Free energy of a spin-1/2 Heisenberg cluster of seven sites

Quantum spins a, b, c, d, e, f, g of size 1/2 have H = ΣJ S·S′ = a·b + a·e + b·c + c·d + c·f + e·f + f·g. With ħ and Boltzmann's constant 1, bound F = −T ln Z at T = 1.

Bounds are rounded outwards (lower ones down, upper ones up), and the gaps between them come from the printed numbers.

There are 2⁷ = 128 states. With X = S(S + 1) = 3/4, the means mₙ of Hⁿ over them are m₁ = 0, m₂ = ΣJ²XX′/3 = (7×(3/4)²)/3 = 21/16 and, with no triangles, m₃ = −ΣJ³XX′/6 = −(7×(3/4)²)/6 = −21/32. Exact integer traces give the next ones as 1065/256, −1365/256, 80301/4096, −311871/8192.

Adding angular momenta, a·(b + e) ≥ −1, c·(b + d + f) ≥ −5/4 and f·(e + g) ≥ −1, so H ≥ −13/4. Parallel spins give the ceiling 7/4.

Z/128 is the mean over the spectrum of φ(x) = exp(−x), whose derivatives alternate in sign. A Gauss, Radau or Lobatto rule replaces the spectrum by a few weighted nodes with the same first K moments. It fixes none, one or both of those two ends as nodes, and the others are the roots of an orthogonal polynomial. By Hermite's remainder it overestimates Z if it has a node at −13/4, and otherwise underestimates it.
K = 2: Radau gives (21/190) φ(−13/4) + (169/190) φ(21/52) ≈ 2.851 + 0.594, so F ≥ −6.089.
   Radau gives (7/10) φ(−3/4) + (3/10) φ(7/4) ≈ 1.482 + 0.052, so F ≤ −5.279.
K = 3: Lobatto gives (63/1180) φ(−13/4) + 0.72344 φ(−3/10) + (183/820) φ(7/4) ≈ 1.377 + 0.977 + 0.039, so F ≥ −5.725.
   Gauss, from the roots of 16x² + 8x − 21, gives 0.3934 φ((−1 − √22)/4) + 0.6066 φ((−1 + √22)/4) ≈ 1.632 + 0.241, so F ≤ −5.479.
K = 4: Radau, from the roots of 6832x² − 1264x − 7077, gives 0.02731 φ(−13/4) + 0.4869 φ(−0.9295) + 0.4858 φ(1.114) ≈ 0.704 + 1.233 + 0.159, so F ≥ −5.593.
   Radau, from the roots of 112x² + 176x − 57, gives 0.2351 φ((−22 − √883)/28) + 0.6134 φ((−22 + √883)/28) + (5/33) φ(7/4) ≈ 1.491 + 0.466 + 0.026, so F ≤ −5.536.
K = 5: Lobatto, from the roots of 31024x² + 26712x − 22401, gives 0.01589 φ(−13/4) + 0.3227 φ(−1.383) + 0.5370 φ(0.5221) + 0.1244 φ(7/4) ≈ 0.410 + 1.287 + 0.319 + 0.022, so F ≥ −5.564.
   Gauss, from the roots of 3360x³ + 3808x² − 8746x − 2793, gives 0.14273 φ(−2.1602) + 0.5105 φ(−0.2918) + 0.3468 φ(1.319) ≈ 1.238 + 0.683 + 0.093, so F ≤ −5.552.
K = 6: Radau, from the roots of x³ + 0.32871x² − 2.4541x + 0.0022230, gives 0.009729 φ(−13/4) + 0.2127 φ(−1.740) + 0.4931 φ(0.0009059) + 0.2845 φ(1.410) ≈ 0.251 + 1.212 + 0.493 + 0.069, so F ≥ −5.558.
   Radau, from the roots of x³ + 2.31806x² − 0.741266x − 1.43419, gives 0.0923177 φ(−2.37599) + 0.3891 φ(−0.7485) + 0.4207 φ(0.8064) + 0.09787 φ(7/4) ≈ 0.993 + 0.822 + 0.188 + 0.017, so F ≤ −5.555.

Twenty traces took <0.01 s. Gaps are relative to −T ln 128 − F, which is 0.704 at the last row's midpoint.
K | F ≥ | F ≤ | gap
6 | −5.5575 | −5.5555 | 0.28%
7 | −5.55632 | −5.55604 | 0.040%
8 | −5.556195 | −5.556155 | 0.0057%
9 | −5.5561722 | −5.5561676 | 0.00065%
10 | −5.55616967 | −5.55616917 | 7.1×10⁻⁵%
For the lower bound at K = 6, the bond-by-bond floor −21/4 gives −5.5609, and the floor −2.87 from a certified diagonalization gives −5.5569.

The susceptibility has χT = tr M²e^(−H/T)/Z, with M = ΣSᶻ. The same rules bound that trace, on the spectrum weighted by M², and it is divided by the opposite bound on Z. The mean of M² over all states is ΣX/3 = 7/4, that of M²H is (2/9)ΣJXX′ = 7/8, and higher powers of H give 155/64, 29/16, 6367/1024, 6817/2048. With K = 12:
T | F ≥ | F ≤ | χT ≥ | χT ≤
4 | −19.579 | −19.578 | 1.536 | 1.537
2 | −10.053 | −10.052 | 1.338 | 1.339
1 | −5.557 | −5.556 | 1.011 | 1.012
1/2 | −3.707 | −3.706 | 0.626 | 0.627
1/4 | −3.112 | −3.110 | 0.339 | 0.347